Onsager's lower bound for Md⁵⁰⁺

Md⁵⁰⁺ (antimony-like mendelevium) has 51 electrons and a fixed nucleus, with H = Σᵢ(−½∇ᵢ² − 101/rᵢ) + W (continuum, nonrelativistic, atomic units), where W sums 1/rᵢⱼ over 1275 pairs. Bound its lowest energy E by replacing W with a one-electron potential.

Bounds are rounded outwards (lower ones down, upper ones up). Gaps and percentages come from the printed numbers.

The Hartree–Fock determinant [Kr] 4d¹⁰ 4f⁵ ⁶H° gives E ≤ −30393. Its repulsion, 6696, is a spherical Hartree energy of 7106 less X = 410 for exchange and self-interaction. Dropping W leaves hydrogenic shells with 2, 8, 18 and 23 electrons, so E ≥ −101²(2/2 + 8/8 + 18/18 + 23/32) ≥ −37935.

Smear each electron into a unit cloud ∝ exp(−|x − xᵢ|²/s²). By Newton's theorem two clouds repel by at most 1/rᵢⱼ, and the 51 clouds minus any screening charge σ have positive Coulomb energy, a square that we drop. If σ is a sum of Gaussians with charges q and radii a,

W ≥ Σᵢu(rᵢ) − D,  u(r) = Σq erf(r/√(a² + s²))/r − 1/(√(2π)s),  D = ΣΣqq′/√(π(a² + a′²)).

The electrons are now independent, so E is at least the sum of the 51 lowest levels of −½∇² − 101/r + u, less D. One Gaussian, with q = 45.4, a = 0.13 and s = 0.037, makes u = 45.4 erf(r/√0.018269)/r − 1/(0.037√(2π)) and D = 45.4²/(0.13√(2π)) ≤ 6325.27. Sturm counts bound the levels from below, per electron: 1s² −4734.29, 2s² −933.02, 2p⁶ −925.93, 3s² −301.07, 3p⁶ −291.58, 3d¹⁰ −270.23, 4s² −147.30, 4p⁶ −142.25, 4d¹⁰ −131.48, 4f⁵ −113.67, so E ≥ −24975.37 − 6325.27 ≥ −31301.

Mean radii run from 0.015 to 0.31, so let each electron take, at each r, the allowed s that makes u largest. Each row refits the parameters (the first four rows start from the later ones), and its gap is measured from −30393.

Gaussians in σ | total charge | allowed widths | E ≥ | gap | gap/X | seconds
1 | 45.4 | 0.037 | −31301 | 908 | 2.21 | 0.9
3 | 51.4 | 0.032 | −31070 | 677 | 1.65 | 0.7
4 | 50.9 | 0.02, 0.057 | −30879 | 486 | 1.19 | 0.6
4 | 51.07 | 0.016, 0.035, 0.079 | −30828 | 435 | 1.06 | 0.9
1 | 44 | all | −31130 | 737 | 1.80 | 0.5
2 | 49.2 | all | −30811 | 418 | 1.02 | 0.6
3 | 50.6 | all | −30783 | 390 | 0.951 | 2
4 | 51 | all | −30781 | 388 | 0.946 | 3

Of the first row's gap, more Gaussians alone remove 25%, free widths alone 19%, and both 57%.

With the single width 0.032, (q, a) = (4.9, 0.04), (16.1, 0.087), (30.4, 0.24) gives D ≤ 6748.13 and, per electron, the lower bounds 1s² −4673.55, 2s² −905.08, 2p⁶ −890.24, 3s² −299.16, 3p⁶ −288.85, 3d¹⁰ −265.89, 4s² −137.73, 4p⁶ −132.60, 4d¹⁰ −122.12, 4f⁵ −108.02, so E ≥ −24321.38 − 6748.13 ≥ −31070.

The last row's (q, a) = (1.6, 0.014), (5.4, 0.039), (16.1, 0.097), (27.9, 0.25) gives D ≤ 6912.89 (the unrounded sum of self-energies near 72.9, 298, 1066, 1242 and cross terms near 235, 297, 201, 938, 672, 1890). At a few radii, with one term for each Gaussian and the smeared electron's self-energy last, adding the terms as rounded:

r | best s | u(r) | screened charge 101 − ru
0.01 | 0.010 | 94 + 148 + 186 + 126 − 40 = 514 | 95.9
0.02 | 0.013 | 69 + 137 + 183 + 125 − 31 = 483 | 91.3
0.05 | 0.022 | 31.8 + 95.7 + 168.4 + 123.8 − 18.1 = 401.6 | 80.9
0.1 | 0.035 | 16.0 + 53.6 + 133.6 + 118.5 − 11.4 = 310.3 | 70.0
0.2 | 0.063 | 8.0 + 27.0 + 79.3 + 101.5 − 6.3 = 209.5 | 59.1
0.5 | 0.17 | 3.20 + 10.80 + 32.19 + 54.72 − 2.35 = 98.56 | 51.7

Its lowest levels, beside those of the bare nucleus:

subshell | electrons | −101²/2n² | level ≥ | running sum
1s | 2 | −5101 | −4601.84 | −9203.68
2s | 2 | −1275 | −891.00 | −10985.68
2p | 6 | −1275 | −869.50 | −16202.68
3s | 2 | −567 | −295.64 | −16793.96
3p | 6 | −567 | −284.75 | −18502.46
3d | 10 | −567 | −264.00 | −21142.46
4s | 2 | −319 | −132.44 | −21407.34
4p | 6 | −319 | −127.20 | −22170.54
4d | 10 | −319 | −117.44 | −23344.94
4f | 5 | −319 | −104.59 | −23867.89

So E ≥ −23867.89 − 6912.89 ≥ −30781, and the gap of 388 is 1.3% of the upper bound's size and 5.8% of the repulsion. Deleting each Gaussian in turn, without refitting, costs 68, 339, 1229 and 1305.

Evaluating each step in the determinant splits the gap (uncertified):

source | first row | last row
smearing | 400.3 | 170.9
square: clouds about their spherical mean | 281.3 | 214.3
square: that mean minus σ | 200.9 | 0.4
the rest: orbital relaxation, mesh and rounding | 25.5 | 2.4

The hole energy, u minus the potential of σ, stands in for exchange. Per electron:

orbital | ⟨r⟩ | s there | exchange | hole energy | ratio
1s | 0.015 | 0.012 | −35.7 | −54.5 | 1.5
2s | 0.062 | 0.025 | −15.0 | −26.0 | 1.7
2p | 0.053 | 0.023 | −15.0 | −28.9 | 1.9
3s | 0.15 | 0.048 | −7.60 | −13.8 | 1.8
3p | 0.14 | 0.046 | −7.46 | −14.7 | 2.0
3d | 0.12 | 0.040 | −7.35 | −15.6 | 2.1
4s | 0.31 | 0.095 | −4.05 | −7.54 | 1.9
4p | 0.30 | 0.092 | −3.88 | −7.73 | 2.0
4d | 0.29 | 0.089 | −3.54 | −7.90 | 2.2
4f | 0.26 | 0.080 | −3.66 | −8.06 | 2.2

Summed over the determinant's electrons, hole energies overshoot exchange by 38, 105, 138 and 96 in shells n = 1, 2, 3 and 4. The gap is 3.8 times the 4f orbital's binding energy, 102, far too coarse for ionization energies.